Order of two Bloch levels at k = (0, 1, 0) in a base-centred monoclinic lattice with space group Cm

A particle in the infinite continuum has H = −∇² + V, with

V = 0.6 C₁ + 0.2 C₂ − 0.4 C₃
C₁ = sin x cos y
C₂ = sin z
C₃ = sin(x − z) cos y

The coordinates are the phases bᵢ·r of the conventional cell's reciprocal basis, so ∇² = ∂x² + 0.5∂x∂z + 0.75∂y² + 2∂z², with energies in units of ħ²b₁²/2m. Reciprocal vectors G = (h, j, l) have integer entries with h + j even, and |G|² = h² + 0.5hl + 0.75j² + 2l².

At Bloch vector k = (0, 1, 0), sector A is even under (x, y, z) → (x, −y, z). Sector B is odd under (x, −y, z). Bound their lowest levels, E_A and E_B, and Δ = E_B − E_A.

Bounds are rounded outwards (lower ones down, upper ones up). Percentages and bounds on Δ come from the printed numbers.

Term by term V ≥ −(0.6×1 + 0.2×1 + 0.4×1) = −1.2, and subdividing the cell proves V ≥ v = −1.08.

Sector A has symmetrized waves of kinetic energy 0.75, 1, 1, …, of which eleven are needed.

function | kinetic energy t | mean square
f₁ = cos y | 0.75 | 1/2
f₂ = sin x | 1 | 1/2
f₃ = cos(x − z) | 2.5 | 1/2
f₄ = sin(x − z) | 2.5 | 1/2
f₅ = cos y cos z | 2.75 | 1/4
f₆ = cos y sin z | 2.75 | 1/4
f₇ = cos(x + z) | 3.5 | 1/2
f₈ = sin x cos 2y | 4 | 1/4
f₉ = cos 2x cos y | 4.75 | 1/4
f₁₀ = sin(x − z) cos 2y | 5.5 | 1/4
f₁₁ = cos(2x − z) cos y | 5.75 | 1/4

C₁f₁ = (1/2) f₂ + (1/2) f₈
C₂f₁ = f₆
C₃f₁ = (1/2) f₄ + (1/2) f₁₀
Vf₁ = 0.3 f₂ − 0.2 f₄ + 0.2 f₆ + 0.3 f₈ − 0.2 f₁₀
C₁f₂ = (1/2) f₁ − (1/2) f₉
C₂f₂ = (1/2) f₃ − (1/2) f₇
C₃f₂ = (1/2) f₅ − (1/2) f₁₁
Vf₂ = 0.3 f₁ + 0.1 f₃ − 0.2 f₅ − 0.1 f₇ − 0.3 f₉ + 0.2 f₁₁

So f₁ has energy θ = 0.75, and squared couplings (after normalization) w₂ = 0.3² = 0.09, w₄ = 0.2² = 0.04, w₆ = 0.2²/2 = 0.02, w₈ = 0.3²/2 = 0.045 and w₁₀ = 0.2²/2 = 0.02. Orthogonal to f₁ and f₂, H ≥ t + v ≥ 1 − 1.08 = −0.08. So E = −0.081 is a lower bound if the Schur complement of H − E on f₁ and f₂ is nonnegative. Each other function lowers that by at most the product of its couplings over t + v − E, which leaves 1/2 × [[a, b], [b, c]], with
a = 0.831 − 0.04/1.501 − 0.02/1.751 − 0.045/3.001 − 0.02/4.501 ≥ 0.7734
c = 1.081 − 0.01/1.501 − 0.02/1.751 − 0.01/2.501 − 0.045/3.751 − 0.02/4.751 ≥ 1.0427
b = 0.3
As a > 0 and ac ≥ b², E_A ≥ −0.081. From above, f₁ + u f₂ has energy (0.75 + 0.6 u + u²)/(1 + u²), and u = −0.67 gives E_A ≤ 0.551.

Sector B starts at t = 0.75, 2.75, 2.75, …, of which 13 are needed.

function | t | mean square
g₁ = sin y | 0.75 | 1/2
g₂ = sin y sin z | 2.75 | 1/4
g₃ = sin y cos z | 2.75 | 1/4
g₄ = sin x sin 2y | 4 | 1/4
g₅ = cos 2x sin y | 4.75 | 1/4
g₆ = sin(x − z) sin 2y | 5.5 | 1/4
g₇ = cos(x − z) sin 2y | 5.5 | 1/4
g₈ = cos(2x − z) sin y | 5.75 | 1/4
g₉ = cos(x + z) sin 2y | 6.5 | 1/4
g₁₀ = sin 3y | 6.75 | 1/2
g₁₁ = sin 3y cos z | 8.75 | 1/4
g₁₂ = cos 2x sin 3y | 10.75 | 1/4
g₁₃ = cos(2x − z) sin 3y | 11.75 | 1/4

C₁g₁ = (1/2) g₄
C₂g₁ = g₂
C₃g₁ = (1/2) g₆
Vg₁ = 0.2 g₂ + 0.3 g₄ − 0.2 g₆
C₁g₄ = (1/4) g₁ − (1/4) g₅ + (1/4) g₁₀ − (1/4) g₁₂
C₂g₄ = (1/2) g₇ − (1/2) g₉
C₃g₄ = (1/4) g₃ − (1/4) g₈ + (1/4) g₁₁ − (1/4) g₁₃
Vg₄ = 0.15 g₁ − 0.1 g₃ − 0.15 g₅ + 0.1 g₇ + 0.1 g₈ − 0.1 g₉ + 0.15 g₁₀ − 0.1 g₁₁ − 0.15 g₁₂ + 0.1 g₁₃

Here θ = 0.75, and w₂ = 0.2²/2 = 0.02, w₄ = 0.3²/2 = 0.045 and w₆ = 0.2²/2 = 0.02. Keeping g₁ and g₄, with E = 0.7099 below 2.75 − 1.08:
a = 0.0401 − 0.02/0.9601 − 0.02/3.7101 ≥ 0.01387
c = 1.64505 − 0.005/0.9601 − 0.01125/2.9601 − 0.005/3.7101 − 0.005/3.9601 − 0.005/4.7101 − 0.0225/4.9601 − 0.005/6.9601 − 0.01125/8.9601 − 0.005/9.9601 ≥ 1.62535
b = 0.15
As a > 0 and ac ≥ b², E_B ≥ 0.7099. From above, g₁ + u g₄ has energy (0.75 + 0.3 u + 2 u²)/(1 + 0.5 u²), and u = −0.092 gives E_B ≤ 0.7363.

So far 0.1589 ≤ Δ ≤ 0.8173, which already puts A lower. Now let P project on a sector's n functions of least kinetic energy, listed above or not. Ritz's upper bound ignores the rest. Schur's lower bound keeps the couplings to them, but lowers V to −1.08 among them. Aronszajn's lowers W = V + 1.08 ≥ 0 to WP(PWP)⁻¹PW, and also bounds the second level, which Temple's inequality needs.

sector | n | Ritz (upper) | Schur | Aronszajn | Temple | (upper − best lower)/splitting | time
A | 1 | 0.75 | −0.19 | −0.11 | no bound | 392% | 5 ms
A | 3 | 0.551 | 0.474 | 0.481 | 0.238 | 32% | 5 ms
A | 7 | 0.523 | 0.496 | 0.497 | 0.347 | 12% | 5 ms
A | 17 | 0.50291 | 0.50263 | 0.50264 | 0.49897 | 0.12% | 5 ms
A | 38 | 0.502697 | 0.502670 | 0.502671 | 0.502113 | 0.012% | 8 ms
A | 85 | 0.50267290 | 0.50267288 | 0.50267288 | 0.50267219 | 9.1×10⁻⁶% | 17 ms
B | 1 | 0.750 | 0.703 | 0.705 | 0.657 | 21% | 4 ms
B | 3 | 0.741 | 0.714 | 0.714 | 0.706 | 12% | 4 ms
B | 7 | 0.7264 | 0.7206 | 0.7207 | 0.7157 | 2.6% | 5 ms
B | 16 | 0.721923 | 0.721861 | 0.721862 | 0.721667 | 0.028% | 6 ms
B | 36 | 0.72186943 | 0.72186867 | 0.72186868 | 0.72186393 | 0.00034% | 8 ms

Hence 0.21919578 ≤ Δ ≤ 0.21919655, and A is lower. Among all the levels at this k (uncertified), E_A is band 1 and E_B is band 2.

First-order perturbation theory gives Δ = 0, missing the splitting. Second order gives 0.75 − 0.09/0.25 − 0.04/1.75 − 0.02/2 − 0.045/3.25 − 0.02/4.75 ≈ 0.339086 for A, which is provably too low, by about 75% of |Δ|. For B it gives 0.75 − 0.02/2 − 0.045/3.25 − 0.02/4.75 ≈ 0.721943, which is provably too high, by about 0.034% of |Δ|.

Against E_A ≈ 0.50267, at n = 7 the Ritz value, 0.52263, is 0.01996 too high and the Schur bound, 0.49631, is 0.00636 too low. The omitted part of the state has mean kinetic energy 4.4 and mean potential −0.2 (uncertified), where the bound assumes −1.08. Giving every omitted function the least of their kinetic energies, 3.5, makes the Schur bound 0.48325, which multiplies its error by 3.1. Using the floor −1.2 instead makes the Schur bound 0.49510, which multiplies its error by 1.2.